Quantum free energy of a tilted quartic well at T = 1

With ħ and Boltzmann's constant 1, H = p²/2 + V on the whole line, and V = x⁴ + (1/2)x. Bound F = −T ln Z, where Z = tr e^(−H/T).

Bounds are rounded outwards (lower ones down, upper ones up), and the gaps between them come from the printed numbers, unless stated otherwise.

Take a Gaussian state centred at −1/9 with variances 1/3 in x and 4/3 in p. By Wick, ⟨x⁴⟩ ≈ 0.35818, so ⟨H⟩ ≈ 0.66667 + 0.35818 − 0.05556 ≈ 0.96929. The variances' product is (n + ½)² = 4/9, and that Bose occupation n gives the entropy S = (n + 1)ln(n + 1) − n ln n ≈ 0.47847. Any state has ⟨H⟩ − TS ≥ F (Gibbs–Bogoliubov), so F ≤ 0.4909.

Oscillator states |n⟩ of frequency 2 about −1/6 have ⟨H⟩ = (3/8)n² + (35/24)n + 419/648, whose lowest values are 0.647, 2.480, 5.063, 8.397, 12.480. By Peierls's inequality their Boltzmann factors sum to at most Z, so all those with n ≤ 39 together give F ≤ 0.4876.

From below, V = x² + (1/2)x − 1/4 + P with P = (x² − 1/2)² ≥ 0. Dropping P lowers every level, and leaves a harmonic well with floor −5/16 at −1/4 and ω² = 2. The floor plus T ln(2 sinh(ω/2T)), about −0.31250 + 0.42856, gives F ≥ 0.1160.

Golden–Thompson, tr e^(A+B) ≤ tr e^A e^B, puts F above its classical value: Z ≤ √(T/2π) ∫e^(−V/T). The first factor is 0.398942, and interval arithmetic puts the integral at most 1.8906, so F ≥ 0.2820. Keeping ω²(x + 1/5)²/2 with the kinetic energy, for ω = 9/5, Mehler's kernel gives Z ≤ √(ω/(2π sinh(ω/T))) ∫exp((κ(x + 1/5)² − V)/T) with κ = ω²/2 − Tω tanh(ω/2T) ≈ 0.3307. The first factor is 0.31204, and with κ unrounded the integral is at most 2.1252, so F ≥ 0.4107.

Jensen's inequality for paths about their centroid (Feynman–Hibbs) smears V with variance 1/(12T) = 1/12 into x⁴ + (1/2)x² + (1/2)x + 1/48. The same formula then bounds Z from below, with an integral of at least 1.576557, so F ≤ 0.4637. Binding paths to their centroid with frequency ω = 2 (Feynman–Kleinert) cuts the variance to v = (T/ω²)(u coth u − 1) ≈ 0.0782588, where u = ω/2T, and adds T ln(sinh u/u) − ω²v/2 ≈ 0.004922. The potential is then about x⁴ + 0.4696x² + 0.5x + 0.02330. Unrounded, it gives an integral of at least 1.5867, so F ≤ 0.4573.

Another split, picked for its gap in a larger basis, is V = 5x² + (1/2)x − 25/4 + P with P = (x² − 5/2)². Now keep P, and let Π project on the harmonic well's lowest states. The levels of ΠHΠ bound F from above. Replacing P by the smaller PΠ(ΠPΠ)⁻¹ΠP (Bazley–Fox) bounds it from below, and changes only finitely many harmonic levels, so the rest sum exactly. Gaps are relative to the estimated mean energy above V's minimum, Δ ≈ 1.13.
states | F ≥ | F ≤ | gap/Δ | time
2 | 0.028 | 0.692 | 59% | <0.01 s
4 | 0.449 | 0.463 | 1.2% | <0.01 s
6 | 0.45249 | 0.45336 | 0.077% | <0.01 s
8 | 0.45259 | 0.45270 | 0.0097% | <0.01 s
12 | 0.4526075 | 0.4526084 | 8.0×10⁻⁵% | <0.01 s
With 8 states the first levels lie in [0.6267, 0.6269], [2.3883, 2.3884], [4.689, 4.695], [7.329, 7.337], [10.22, 10.31]. With the first split, 12 states would leave an unrounded gap of 0.031% of Δ. That split's harmonic bound beats the first row's lower bound.

These are the bounds on F over a range of temperatures, with each simple method's parameters chosen anew.
T | harmonic: F ≥ | classical: F ≥ | Mehler: F ≥ | 12 states | Gaussian: F ≤ | Peierls: F ≤ | Hibbs: F ≤ | Kleinert: F ≤
4 | −3.763 | −2.884 | −2.823 | [−2.800, −2.797] | −2.607 | −2.681 | −2.798 | −2.798
2 | −0.842 | −0.422 | −0.336 | [−0.302, −0.301] | −0.212 | −0.238 | −0.298 | −0.300
1 | 0.116 | 0.282 | 0.410 | [0.452, 0.453] | 0.491 | 0.488 | 0.464 | 0.458
1/2 | 0.364 | 0.363 | 0.556 | [0.612, 0.613] | 0.634 | 0.634 | 0.656 | 0.623
1/4 | 0.396 | 0.259 | 0.544 | [0.626, 0.627] | 0.645 | 0.645 | 0.836 | 0.642